Barta's bound for the Heisenberg model on a 9-site fragment of the honeycomb lattice

For 9 spins 1/2, H = Σ Sᵢ·Sⱼ over 8 bonds: 1–2, 2–3, 3–4, 3–5, 5–7, 6–8, 7–9, 8–9. Bound the lowest energy E with total Sᶻ = 1/2, and the step from E to the lowest energy with Sᶻ = 3/2.

Bounds are rounded outwards (lower ones down, upper ones up) unless marked “about”. Errors and the step's range come from the printed bounds.

Rotating the sublattice {1,3,7,8} by π about z (Marshall) makes every exchange element −1/2, so E ≥ min Hψ/ψ for any ψ > 0 on the 126 configurations with 4 spins down. By Lieb–Mattis the ground state has spin (5 − 4)/2 = 1/2, so E is its energy. If a counts antiparallel bonds, ψ = 1 has Hψ/ψ = 2 − a. As a is at most 8 and averages 8×2×4×5/(9×8) = 40/9, −6 ≤ E ≤ −2.444.

Take ψ = tᵃ with t = 1.43. Exchanging an antiparallel bond's spins adds −½t^(the change in a) to the diagonal energy. The worst configuration at each a:
a | configurations | down spins of the worst | Hψ/ψ
8 | 1 | {1,3,7,8} | −2 − ½(2t⁻¹ + 4t⁻² + 2t⁻³) ≥ −4.020
7 | 7 | {2,3,7,8} | −1.5 − ½(t + 1 + 2t⁻¹ + 3t⁻²) ≥ −4.148
6 | 20 | {1,4,7,8} | −1 − ½(t² + t + 1 + t⁻¹ + 2t⁻²) ≥ −4.077
5 | 31 | {2,3,8,9} | −0.5 − ½(t² + 3t + 1) ≥ −4.168
4 | 38 | {1,5,6,7} | −½(t³ + t² + 2t) ≥ −3.915
3 | 20 | {1,2,7,9} | 0.5 − ½(t³ + 2t²) ≥ −3.008
2 | 7 | {3,4,5,7} | 1 − ½(t³ + t²) ≥ −1.485
1 | 2 | {1,2,3,4} | 1.5 − ½(t³) ≥ 0.037
So E ≥ −4.168. Raising t worsens the row a = 5, and lowering it a = 7. Numerically, those values of a hold 15% and 32% of the true state's weight.

For comparison, H is the sum of the stars of 1, 2 and 3 bonds around {1,3,7,8}, with the minima −(1 + 2)/4, −(2 + 2)/4 and −(3 + 2)/4, so E ≥ −0.75 − 2×1 − 1.25 = −4.

The eigenvector certifies −3.69412 ≤ E ≤ −3.69411. Barta's and Rayleigh's bounds, each optimized, with parameters counted after symmetry and errors relative to that upper end:
  tᵃ (1 parameter): −4.153 (12%) and −3.470 (6.1%)
  a factor per bond and site (16 parameters): −3.836 (3.8%) and −3.618 (2.1%)
  + pairs at distance 2 (24 parameters): −3.806 (3.0%) and −3.663 (0.84%)
  + all pairs (35 parameters, 0.1 s): −3.728 (0.92%) and −3.69324 (0.024%)
Rayleigh's best t is about 1.744, and at its unrounded value Barta's bound is about −5.9.

With 3 spins down, such functions give [−3.03, −3.00561]. So by them alone the step lies between −3.03 + 3.69324 = 0.66324 and −3.00561 + 3.728 = 0.72239. That sector's eigenvector certifies [−3.00616, −3.00615], and the two eigenvectors narrow the difference to [0.68795, 0.68797].